Three protons and five neutrons in the 0f7/2 shell with an attraction in J = 5 pairs alone: bounds on the lowest T = 1 level

Three protons and five neutrons occupy one j = 7/2 orbit, a finite basis of 16 states. In MeV,
H = −n₅,
where n_J counts the pairs of angular momentum J = 0, …, 7 (isospin 1 for even J, 0 for odd). The lowest level thus has as many J = 5 pairs as its quantum numbers permit. Bound E, the lowest of the 184 levels with isospin T = 1 and any total spin I.

Bounds are rounded outwards (lower ones down, upper ones up), and the certificate's collected terms down. Gaps and percentages come from the printed numbers.

⟨H⟩ depends only on the mean n_J ≥ 0, so minimizing it under any conditions that every state obeys bounds E from below. There are 8·7/2 = 28 pairs, so E ≥ 28·(−1) = −28. Written as a sum over pairs, T² fixes Y = n₀ + n₂ + n₄ + n₆ at T(T + 1)/2 + 3·8·6/8 = 19. These sum rules give −9.00, at n₀ = 19 and n₅ = 9.

The square of the rank-k multipole operator (k = 1, …, 7) can't be negative. Recoupled into pairs, it is G_k = 8 + 2 Σ R_k(J) n_J ≥ 0, with R_k(J) = −8(−1)^J{7/2 7/2 J; 7/2 7/2 k} (a 6j symbol). The isovector one (k ≥ 1) is G′_k = 24 + 2 (Σ_(J even) − 3 Σ_(J odd)) R_k(J) n_J ≥ 0. The SO(5) quasi-spin Casimir gives n₀ = [(8 − v)(14 − v)/4 + t(t + 1) − 2]/8 at seniority v and reduced isospin t. State counting allows (v, t) = (2, 1), (2, 0), (4, 2), (4, 1), (6, 1) and (6, 0), with n₀ = 9/4, 2, 7/4, 5/4, 1/2 and 1/4, so 1/4 ≤ n₀ ≤ 9/4.

Of these 16 inequalities the minimum violates nine. Each step imposes the violated one that raises the bound most. Only the closest runners-up are named, and bounds come from the unrounded minima.
1. G₁ = 8 − (126 n₀ + 118 n₁ + 102 n₂ + 78 n₃ + 46 n₄ + 6 n₅ − 42 n₆ − 98 n₇)/63 is −216/7 there. Imposing G₁ ≥ 0 gains nothing, but moves the minimum to n₄ = 156/11, n₅ = 9 and n₆ = 53/11.
2. G₂ = 8 + (210 n₀ + 170 n₁ + 98 n₂ + 10 n₃ − 70 n₄ − 110 n₅ − 70 n₆ + 98 n₇)/105 is −14.1 there. Imposing G₂ ≥ 0 gains nothing, but moves the minimum to n₀ = 37/7, n₄ = 45/11, n₅ = 9 and n₆ = 741/77.
3. G₃ = 8 − (462 n₀ + 286 n₁ + 22 n₂ − 186 n₃ − 202 n₄ + 6 n₅ + 238 n₆ − 98 n₇)/231 is −64/7 there. Imposing G₃ ≥ 0 gives E ≥ −8.26, at n₂ = 71/9, n₄ = 71/33, n₅ = 322/39, n₆ = 887/99 and n₇ = 29/39. In its place, G₇ (which was −2.9) would give −8.98.
4. G′₄ = 24 + (1386 n₀ − 1518 n₁ − 462 n₂ + 1818 n₃ + 154 n₄ − 1854 n₅ − 462 n₆ − 294 n₇)/693 is −9.16 there. Imposing G′₄ ≥ 0 gives E ≥ −7.88, at n₀ = 17/8, n₂ = 31/8, n₄ = 225/44, n₅ = 63/8, n₆ = 347/44 and n₇ = 9/8. In its place, n₀ ≥ 1/4 would give −8.22.
5. G₇ = 8 − (12870 n₀ − 10010 n₁ + 6006 n₂ − 2730 n₃ + 910 n₄ − 210 n₅ + 30 n₆ − 2 n₇)/6435 is −24/65 there. Imposing G₇ ≥ 0 gives E ≥ −7.77, at n₀ ≈ 2.08, n₁ ≈ 0.121, n₂ ≈ 3.77, n₄ ≈ 5.22, n₅ ≈ 7.76, n₆ ≈ 7.94 and n₇ ≈ 1.12.
Now all 16 hold. For a certificate, subtract the conditions with rounded multipliers, collect terms, and give all 28 pairs the lowest coefficient:
H ≥ H − 0.1235 G₁ − 0.3066 G₂ − 0.07856 G₃ − 0.07245 G′₄ − 0.3034 G₇ − 0.7338 (Y − 19)
≥ 5.7069 − 0.4810 n₀ − 0.4811 n₁ − 0.4811 n₂ − 0.2584 n₃ − 0.4812 n₄ − 0.4811 n₅ − 0.4811 n₆ − 0.4810 n₇
≥ 5.7069 − 28·0.4812 ≥ −7.77.
Leaving out one group at a time, the linear program falls to −9.00 without the odd-rank G_k, to −8.22 without the G′_k and to −8.22 without the even-rank G_k, and can spare seniority.

Trial states in this sector bound E from above. The best T = 1 vector in 256 determinants (30 ms), with n_J ≈ 0.85, 0.17, 4.27, 1.48, 5.54, 5.03, 8.34, 2.33, gives E ≤ −5.02. The best vector's excess of 2.75 MeV over −7.77 comes from the certificate's terms (multiplier times value in the unrounded state), led by 0.3034·2.55 for G₇ (28%), 0.07245·7.59 for G′₄ (20%), 0.3066·1.75 for G₂ (20%), 0.2228·1.48 for n₃ (12%) and 0.07856·3.97 for G₃ (11%).

For O of the form a†a†a† (T1) or a†a†a (T2), the three-body terms of O†O + OO† ≥ 0 cancel, which leaves 37 matrix conditions on the n_J, of size ≤ 8. Step 5 violates 24, above all T2 at rank 1/2 and isospin 1/2. That one implies −45 n₀ − 99 n₁ − 3 n₂ + 209 n₃ + 86 n₄ − 44 n₅ − 54 n₆ + 32 n₇ ≥ 0, where step 5 has −402, and this cut alone gives −6.98. With all 37, a minimum (uncertified) has n_J ≈ 1.07, 0.15, 4.31, 1.24, 5.65, 5.68, 7.96, 1.94.
conditions | E ≥ | gap | time
sum rules | −9.00 | 175% | <1 ms
linear program | −7.77 | 121% | 2 ms
+ T1 | −6.15 | 50% | 30 ms
+ T2 | −5.68 | 29% | 60 ms
Gaps to the upper bound are shares of the 2.27 MeV of binding below −2.75, the mean energy of all T = 1 states. So −5.68 ≤ E ≤ −5.02 MeV, with the lower bound from the T2 row, whose own certificate isn't printed.

At fixed I, Σ J(J + 1) n_J is fixed too, and each spin gets its own two lower bounds and upper bound. Here are eight of them.
I | levels | linear program | + T1, T2 | E ≤
0 | 2 | −6.94 | −5.45 | −3.97
1 | 11 | −7.74 | −5.57 | −4.72
2 | 13 | −7.72 | −5.64 | −4.59
3 | 21 | −7.67 | −5.68 | −4.61
4 | 20 | −7.59 | −5.60 | −4.62
5 | 23 | −7.45 | −5.51 | −5.02
6 | 20 | −7.28 | −5.37 | −4.73
7 | 20 | −7.08 | −5.18 | −4.17
The lowest T = 1 level lies at or below −5.02. Run on all 16 possible spins, listed or not, the linear program leaves I ≤ 13 for it, the least bound among the rest being −4.81 at I = 14. Adding T1 and T2 leaves I ≤ 7, the least bound among the rest being −4.97 at I = 8.